Metropolis dynamics of binary sequences without 0101 or 1010

Each site of an infinite chain holds 0 or 1. There may be no string 0101 and no string 1010. A configuration's weight has a factor 2 for each 1. Each site flips at the rate min(1, new weight/old weight). Bound the generator's gap Δ in equilibrium.

All bounds are rounded outwards (lower ones down, upper ones up). The percentage width comes from the printed bounds, as does the percentage after “at least”, which is rounded down.

Minus the generator is H = Σhᵢ, where hᵢ flips site i (the dot), and is a projector times the sum g of its two rates:
context | 0 → 1 | 1 → 0 | g
000·000 000·001 000·100 000·110 000·111 001·000 001·001 001·011 011·000 011·001 011·011 011·110 011·111 100·000 100·001 100·100 and 10 more | 1 | 1/2 | 3/2
Elsewhere its value is forced.
The moves connect all fillings of 3 or more sites, so only constants are invariant.

On 2 free sites (in parentheses) between fixed ones, the nonzero blocks of H are
000(00,01,10,11)000 (and 7 more with this spectrum): [[4,−2,−2,0], [−1,3,0,−2], [−1,0,3,−2], [0,−1,−1,2]]/2, eigenvalues 0, 3/2 (×2), 3
000(00,10)010 (and 19 more with this spectrum): [[2,−2], [−1,1]]/2, eigenvalues 0, 3/2
000(00,10,11)011 (and 25 more with this spectrum): [[2,−2,0], [−1,3,−2], [0,−1,1]]/2, characteristic polynomial x(4x² − 12x + 7), eigenvalues 0, (3 − √2)/2, (3 + √2)/2

On 3 free sites, the slowest blocks of H are
000(000,001,011,100,111)100 (and 3 more with this spectrum): [[4,−2,0,−2,0], [−1,3,−2,0,0], [0,−1,3,0,−2], [−1,0,0,1,0], [0,0,−1,0,1]]/2, characteristic polynomial x(16x⁴ − 96x³ + 184x² − 120x + 17), eigenvalues 0, 0.193, 0.959, 2.04, 2.81
001(000,100,110,111)011 (and 1 more with this spectrum): [[2,−2,0,0], [−1,3,−2,0], [0,−1,3,−2], [0,0,−1,1]]/2, eigenvalues 0, 1/2, 3/2, 5/2
001(000,001,100,101,111)100: [[4,−2,−2,0,0], [−1,3,0,−2,0], [−1,0,3,−2,0], [0,−1,−1,4,−2], [0,0,0,−1,1]]/2, characteristic polynomial x(2x − 3)(4x³ − 24x² + 41x − 17), eigenvalues 0, 0.611, 3/2, 2.14, 3.24
011(000,011,100,110,111)011 (and 3 more with this spectrum): [[2,0,−2,0,0], [0,2,0,0,−2], [−1,0,3,−2,0], [0,0,−1,3,−2], [0,−1,0,−1,2]]/2, characteristic polynomial x(8x⁴ − 48x³ + 98x² − 78x + 19), eigenvalues 0, 0.432, 1.17, 1.83, 2.57

The transfer matrix on 000, 001, 010, 011, 100, 101, 110, 111 is [[1,2,0,0,0,0,0,0], [0,0,1,2,0,0,0,0], [0,0,0,0,1,0,0,0], [0,0,0,0,0,0,1,2], [1,2,0,0,0,0,0,0], [0,0,0,2,0,0,0,0], [0,0,0,0,1,2,0,0], [0,0,0,0,0,0,1,2]]. From x²(x² + 2)(x⁴ − 3x³ + 4) = 0 its top eigenvalue is 2.822, with left vector (1, 2, 0.7087, 3.644, 1.822, 3.142, 4.433, 8.866) and right (1, 0.9110, 0.3544, 1.108, 1, 0.7854, 0.9110, 1.108). Unrounded, these give P(0000) = 0.0140, P(0001) = 0.0256, P(0010) = 0.00994, P(0011) = 0.0622, P(0100) = 0.00994, P(0110) = 0.0466, P(0111) = 0.113, P(1000) = 0.0256, P(1001) = 0.0466, P(1011) = 0.0977, P(1100) = 0.0622, P(1101) = 0.0977, P(1110) = 0.113, P(1111) = 0.276, which add up to 1 before rounding.

Upper bounds. A test function Σₓe^(ikx)uₓ gives Δ ≤ f/S, its Dirichlet form over its variance, per site. Below, [w] is 1 where the string w occurs and 0 elsewhere. For u = [0] at k = π/2, f sums probability × rate × |change|² over one direction of each move that contributes: 0(1→0)0 0.009940 × 1/2 × 1; 0(1→0)100 0.01811 × 1/2 × 1; 0(1→0)11 0.1133 × 1/2 × 1; 001(1→0)0 0.01811 × 1/2 × 1; 11(1→0)0 0.1133 × 1/2 × 1; 11(1→0)11 0.1953 × 1/2 × 1. S is the Fourier sum of the covariances at all distances, and both come from unrounded values. The best few distinct bounds from each length of string, with k the best multiple of π/2 or π/3 for each u:
u | mean | covariance at distance 0, 1, … | k | S | f | Δ ≤
[0] | 0.281 | 0.202, 0.0325, −0.0297 | π/2 | 0.2914 | 0.2340 | 0.804
[00] | 0.112 | 0.0992, 0.0271, 0.00155 | 0 | 0.1728 | 0.1513 | 0.876
[11] | 0.549 | 0.248, 0.0878, −0.0255 | π/2 | 0.323 | 0.327 | 1.02
[000] | 0.0396 | 0.0380, 0.0125, 0.00340 | 0 | 0.0722 | 0.0958 | 1.33
[011] | 0.160 | 0.134, −0.0255, −0.0255 | π/2 | 0.199 | 0.229 | 1.16
[1011] | 0.0977 | 0.0881, −0.00954, −0.00954, 0.00784 | 2π/3 | 0.120 | 0.178 | 1.49
Optimizing u on 4, 5, 6, 7, 9 sites (6, 12, 22, 40, 136 parameters, 0.2 s) gives Δ ≤ 0.753, 0.730, 0.728, 0.728, 0.727 at k = 23π/48.

Lower bounds. Let εₘ be the least nonzero level of m consecutive terms with the worst fixed boundary. Terms more than 3 apart commute, so their products are ≥ 0, and ‖h‖ ≤ 3/2. Squaring the block and adding its translates, as Knabe did, then gives Δ ≥ (mεₘ − 3² × 3/2)/(m − 3), which no length below makes positive. More flexibly, a semidefinite program makes Σᵢⱼhᵢhⱼ/(m − |i − j|) − γΣhᵢ/m + Y⊗1 − 1⊗Y ≥ 0 on the block, where Y acts on the excited states of m − 1 terms, within each class of strings that they connect. Over all translates Y cancels and only distant products are missing, so H² ≥ γH and Δ ≥ γ.
m | largest matrix | εₘ ≥ | that boundary | unknowns in Y | γ | seconds
4 | 12 | 0.1934 | 001…010 | 620 | 0.200 | 0.5
5 | 22 | 0.2711 | 001…100 | 2310 | 0.626 | 3
6 | 41 | 0.3841 | 010…010 | 8226 | 0.710 | 86
7 | 75 | 0.4307 | 001…010 | – | not run | 0.1
8 | 137 | 0.5170 | 001…100 | – | not run | 0.5

What mattered at m = 4. Each version of that inequality is limited by a worst block state (uncertified), whose products at distance 0, 1, … add up to about the best γ, in units of its energy. With Y = 0 it has 42, 8, 8, 42% of its energy on successive terms (averaged over degenerate states), whereas Y forces equal shares.
version | % of its energy in the leading contexts | products by distance | γ
Y = 0 | 001·011: 36, 110·100: 36, 000·100: 6, 001·000: 6, the rest: 16 | 1.500, −0.301, −0.218, −2.038 | none
full | 100·001: 19, 000·100: 17, 001·000: 17, 001·011: 8, the rest: 39 | 1.500, −0.194, −0.848, −0.258 | 0.200

So 0.710 ≤ Δ ≤ 0.727, a width of 2.3% of the upper bound. The level ε₈ ≤ 0.5171, with 13, 7, 18, 12, 12, 18, 7, 13% of its energy on successive terms, lies at least 27% below Δ: the ends put it inside the bulk gap.